Cutting planes from counting electrons and coupling spins: 3 electrons in 4 orbitals of GaO at 1.90 Å

GaO, with its nuclei 1.90 Å apart along z. We keep 3 electrons in 4 localized ROHF/def2-TZVP orbitals of the doublet, and freeze the other 36. Filled in the mean field: 1 = s(Ga). Half filled: 2 = pz(O). Empty: 3 = px(Ga), 4 = σ*(Ga–O).

H = Σ h_pq E_pq + ½ Σ (pq|rs)(E_pq E_rs − δ_qr E_ps), where E_pq = a_p†a_q + b_p†b_q, and a and b annihilate up and down electrons. Our bounds are for this finite model, defined by these rounded integrals, with h_pq = h_qp, (pq|rs) = (qp|rs) = (rs|pq) and all others zero. All energies are in millihartree.
h11 = −1108, h22 = −1037, h33 = −771, h44 = −656, h12 = 85, h14 = −42, h24 = 34
(11|11) = 373, (11|22) = 267, (11|33) = 321, (11|44) = 312, (22|22) = 675, (22|33) = 266, (22|44) = 359, (33|33) = 314, (33|44) = 283, (44|44) = 325
(12|12) = 39, (13|13) = 64, (14|14) = 45, (23|23) = 7, (24|24) = 53, (34|34) = 20
(11|12) = 20, (11|14) = 2, (11|24) = −28, (22|12) = −105, (22|14) = 24, (22|24) = 116, (33|12) = 6, (33|14) = 16, (33|24) = −11, (44|12) = −24, (44|14) = 20, (44|24) = 14
(12|14) = −23, (12|24) = −33, (13|23) = 11, (13|34) = 14, (14|24) = 3, (23|34) = −2

How far can a lower bound on the energy E of the lowest doublet be raised by linear inequalities that can be derived by hand, with no new matrix conditions? The variational 2-RDM (two-electron reduced density matrix) lower bound, or bootstrap, is a semidefinite program. Its unknowns are the one- and two-body moments (expectation values), and it minimizes ⟨H⟩ under conditions that the true state meets. The moments that it finds, the minimizer, need not be those of any state. They can be taken real, and averaged over spin rotations and the changes of orbitals' signs that leave H unchanged. For an open shell, averaging over rotations makes the program smaller but the bound weaker. We start with the sum rules ⟨N⟩ = 3, ⟨E_pq N⟩ = 3⟨E_pq⟩ and ⟨S²⟩ = ¾, and with ⟨O†O⟩ ≥ 0 for every O that removes two electrons (the P condition), adds two (Q) or moves one (G). At each step we try several further conditions, and keep the cheapest that gains at least half as much as the best.

For orbital 1, say, α1 = a1†a1, β1 = b1†b1, n1 = E11, q1 = n1 − 1, S1 is its spin, and z1, s1 and d1 project on zero, single and double occupation. A configuration lists the number of electrons in each orbital. The upper bound comes from a trial state, here the lowest doublet eigenvector, at −2398.330. Its main configurations, with their weights rounded down, are 2100 97.5%, 0120 0.95%, 1101 0.87%, 0102 0.23%, 1200 0.19%, 1020 0.08%. Numbers are computed in floating point unless they are called proved. Proved bounds are rounded outwards. Unproved energies and gains can be off by 1 in their last digit, as we round them so that they add up. Working uses the printed numbers, an expectation value given without working uses the unrounded moments, and a 0 may be a small number rounded.

Step 1. P, Q and G give −2399.894, which leaves a gap of 1.564. We show a few of the moments, rounded, in units of 10⁻⁴. We mostly pick ones that differ a lot from the trial state's, or that a test below depends on.
moment | meaning | trial state | minimizer
d3 | px(Ga) doubly occupied | 104 | 132
z1 | s(Ga) empty | 126 | 182
S2·S3 | spin correlation of pz(O) and px(Ga) | 0 | 50
S3·S4 | spin correlation of px(Ga) and σ*(Ga–O) | 0 | 3
E21 | an electron from s(Ga) to pz(O) | −515 | −569
E42 | an electron from pz(O) to σ*(Ga–O) | −261 | −301
E31² | a pair from s(Ga) to px(Ga) | −1932 | −2250
Against the trial state, the minimizer changes the terms of H that move no electrons by +2.08. Among the others, it saves most on moving a pair from s(Ga) to px(Ga) (−2.03), then a pair from s(Ga) to σ*(Ga–O) (−0.64), then an electron from s(Ga) to σ*(Ga–O) (−0.63).

To find the numbered tests, we scan thousands of simple inequalities at the minimizer, and pick a few that it breaks, favouring short ones with a large estimated gain. For contrast, we sometimes add one that it meets.

(1) Let F be the part of H on s(Ga), pz(O) and σ*(Ga–O).
Diagonalizing it for each number of electrons and spin that can occur there, and rounding down to eighths, shows that F is at least: (0, 0) 0, (1, ½) −1170.25, (2, 0) −1995, (2, 1) −1919.75, (3, ½) −2392, (3, 3/2) −2000, (4, 0) −2350.5, (4, 1) −2157.75, (5, ½) −1750.5, (6, 0) −751.
With X = n1 + n2 + n4 − 3 and T = S1 + S2 + S4, it follows that F ≥ L = −2412.25 − 224 X + 193 X² + 27 T². This is a subsystem constraint.
As plain numbers, the minimizer has ⟨F⟩ = −2376.32, ⟨X⟩ = −0.0265, ⟨X²⟩ = 0.0529 and ⟨T²⟩ = 0.7394, so ⟨F − L⟩ = −2376.32 + 2412.25 + 224(−0.0265) − 193(0.0529) − 27(0.7394) ≈ −0.18, which is impossible. The trial state gives 0.92. Mixing in 0.18/1.1 ≈ 16% of the trial state would repair it, so alone it can close at most that much of the gap.

(2) The spin of pz(O) can couple to px(Ga) only while that holds one electron, and S2·S3 is −¾ in a singlet and ¼ in a triplet. So S2·S3 ≤ ¼ s3.
⟨¼ s3 − S2·S3⟩ = ¼(1) − 50 ≈ −50, which is impossible. The trial state gives 0.

(3) While px(Ga) holds one electron, the other orbitals have spin 0 or 1, to make ½ in all. Then S3·S = ½(S² + S3² − (S − S3)²) is ¾ or −¼. So S3·S ≤ ¾ s3.
⟨S3·S⟩ = ⟨¾ s3 + S1·S3 + S2·S3 + S3·S4⟩ = ¾(1) + 0 + 50 + 3 ≈ 54
⟨¾ s3 − S3·S⟩ = ¾(1) − 54 ≈ −53, which is impossible. The trial state gives 0.

A triangle inequality says that the probabilities of an occupation pattern on three spin orbitals and of its opposite have a nonnegative sum.
A condition's cost is its number of Lagrange multipliers: one for an equation or inequality, and r(r + 1)/2 for each spin block with r rows, which makes 424 for P, Q and G. Its gain is the rise in the bound when we add it and solve again.
condition | cost | gain
(1) alone | 1 | 0.045
(2) alone | 1 | 0.248
(3) alone | 1 | 0.313
(3) for every choice of orbitals | 4 | 0.376
(2) for every choice of orbitals | 12 | 0.316
all triangle inequalities | 112 | 0.332
We keep (3) alone, and the gap falls to 1.251.

Step 2.
moment | meaning | trial state | minimizer
q2n3 | excess electrons in pz(O) times electrons in px(Ga) | −17 | −69
S1·S2 | spin correlation of s(Ga) and pz(O) | −37 | 10
S1·S4 | spin correlation of s(Ga) and σ*(Ga–O) | 21 | 1
S3·S4 | spin correlation of px(Ga) and σ*(Ga–O) | 0 | 3
E31² | a pair from s(Ga) to px(Ga) | −1932 | −2197

(4) Let T = S1 + S3, the spin of s(Ga) and px(Ga), and R = S − T. They must couple to spin ½, so T·S = ½(S² + T² − R²) is 0 if T² = 0, and otherwise has these ranges: T² = ¾, −¼ to ¾; T² = 2, −½ to 1. So T² − T·S ≥ 0.
⟨T·R⟩ = ⟨S1·S2 + S1·S4 + S2·S3 + S3·S4⟩ = 10 + 1 + (−4) + 3 = 10
With T·S = T² + T·R, ⟨T² − T·S⟩ = ⟨−T·R⟩ = −10, which is impossible. The trial state gives 15.5. So alone it can close at most 10/25.5 ≈ 39% of the gap.

(5) While s(Ga) holds one electron, the other orbitals have spin 0 or 1, to make ½ in all. Then S1·S = ½(S² + S1² − (S − S1)²) is ¾ or −¼. So S1·S ≤ ¾ s1.
⟨S1·S⟩ = ⟨¾ s1 + S1·S2 + S1·S3 + S1·S4⟩ = ¾(74) + 10 + 0 + 1 = 66.5
⟨¾ s1 − S1·S⟩ = ¾(74) − 66.5 = −11, which is impossible. The trial state gives 15.5. So alone it can close at most 11/26.5 ≈ 42% of the gap.

(6) X = α2 + β2 + α3 − 1 takes integer values, so X(X − 1) ≥ 0.
⟨½X(X − 1)⟩ = ⟨1 − α2 − β2 − α3 + α2β2 + α2α3 + β2α3⟩ = 10000 − 5004 − 5004 − 128 + 24 + 46 + 48 = −18, which is impossible. The trial state gives 3.9. So alone it can close at most 18/21.9 ≈ 82% of the gap.

condition | cost | gain
(4) alone | 1 | 0.058
(5) alone | 1 | 0.063
(6) alone | 1 | 0.095
(4) for every choice of orbitals | 3 | 0.058
(5) for every choice of orbitals | 4 | 0.063
(6) for every choice of orbitals | 12 | 0.095
(2) for every choice of orbitals | 12 | 0.006
all triangle inequalities | 112 | 0.102
The last addition has cut the gain of (2) for every choice of orbitals from 0.316 to 0.006. We keep (6) alone, and the gap falls to 1.156.

Step 3.
moment | meaning | trial state | minimizer
d3 | px(Ga) doubly occupied | 104 | 128
z1 | s(Ga) empty | 126 | 170
S1·S2 | spin correlation of s(Ga) and pz(O) | −37 | 7
S2·S3 | spin correlation of pz(O) and px(Ga) | 0 | −6
E31² | a pair from s(Ga) to px(Ga) | −1932 | −2200

(7) W = S2·S3 − S3·S4 vanishes unless px(Ga) has an unpaired electron. If only orbital 2 has one too, W ≥ −¾, and if only 4 has, W ≥ −¼. If both have, W is 0 in the quartet and ±½√3 in the doublets. So, rounding down, W ≥ −⅞ s3.
⟨⅞ s3 + S2·S3 − S3·S4⟩ = ⅞(1) + (−6) − 5 ≈ −10.1, which is impossible. The trial state gives 0.

condition | cost | gain
(7) alone | 1 | 0.008
(5) for every choice of orbitals | 4 | 0.069
(7) for every choice of orbitals | 24 | 0.008
all triangle inequalities | 112 | 0.007
We keep (5) for every choice of orbitals, and the gap falls to 1.087.

Step 4.
moment | meaning | trial state | minimizer
d3 | px(Ga) doubly occupied | 104 | 119
n3n4 | electrons in px(Ga) times electrons in σ*(Ga–O) | 0 | 47
S1·S2 | spin correlation of s(Ga) and pz(O) | −37 | −10
S3·S4 | spin correlation of px(Ga) and σ*(Ga–O) | 0 | 7
E31² | a pair from s(Ga) to px(Ga) | −1932 | −2126
Against the trial state, the minimizer changes the terms of H that move no electrons by +1.24. Among the others, it saves most on moving a pair from s(Ga) to px(Ga) (−1.24), then a pair from s(Ga) to σ*(Ga–O) (−0.59).

(8) An orbital that is empty or doubly occupied acts as a spin ½ (Anderson's pseudospin), which adding a pair flips. W = ¼[(n3 − 1)(n4 − 1) + (E34² + E43²)] is a product of the pseudospins of px(Ga) and σ*(Ga–O). It is ¼ or −¾ if neither is singly occupied, and otherwise 0. So W ≤ ¼(1 − s4).
⟨¼(1 − s4) − W⟩ = ⟨¼ n3 + ½ d4 − ¼ n3n4 − ½ E43²⟩ = ¼(241) + ½(30) − ¼(47) − ½(117) = 5, so it holds. The trial state gives 14.6.

(9) W = S1·S3 − S3·S4 vanishes unless px(Ga) has an unpaired electron. If only orbital 1 has one too, W ≥ −¾, and if only 4 has, W ≥ −¼. If both have, W is 0 in the quartet and ±½√3 in the doublets. So, rounding down, W ≥ −⅞ s3.
⟨⅞ s3 + S1·S3 − S3·S4⟩ = ⅞(2) + (−2) − 7 = −7.25, which is impossible. The trial state gives 0.

condition | cost | gain
(9) alone | 1 | 0.014
(7) alone | 1 | 0.009
(8) for every choice of orbitals | 12 | 0.000
(9) for every choice of orbitals | 24 | 0.014
(7) for every choice of orbitals | 24 | 0.014
all triangle inequalities | 112 | 0.013
We keep (9) alone, and the gap falls to 1.073.

One more scan finds no promising inequality that differs much from the earlier tests, so we stop.

Erdahl's T1 condition is ⟨O†O + OO†⟩ ≥ 0 for any sum O of products of three annihilators. The three-body terms cancel. T2 is like T1, but for products of a creator followed by two annihilators. T2′ extends T2 by letting each of its two squares add its own single annihilators, on any of the same orbitals, to O.
These four additions cost 7, and close 31% of the gap. Leaving out each addition in turn would lose 0.000, 0.104, 0.076 and 0.014. So (3) could now be dropped. For comparison, P, Q and G would leave 0.248 with all of T1 at a cost of 220, or 0.000 with all of T2′ at a cost of 2928. On top of all of T2′, our inequalities would add next to nothing.

For the member of the multiplet with Sz = S, which S₊ annihilates, instead of the average over rotations, P, Q and G alone would cost 1156 and leave an energy gap of 0.000.

For the conditions that we kept, the Lagrange multipliers write H as a constant plus terms with nonnegative expectation values (a sum-of-squares certificate, too long to print). Rounding them and the trial state, checking in exact arithmetic and rounding the result outwards proves −2399.403 ≤ E ≤ −2398.329.
Evaluating the certificate in the trial state shows where the remaining gap is, rounded so as to add up: 0.229 in P, 0.156 in Q, 0.515 in G, 0.028 in (6) and 0.145 in (5) for every choice of orbitals. The other conditions have under 0.001 each.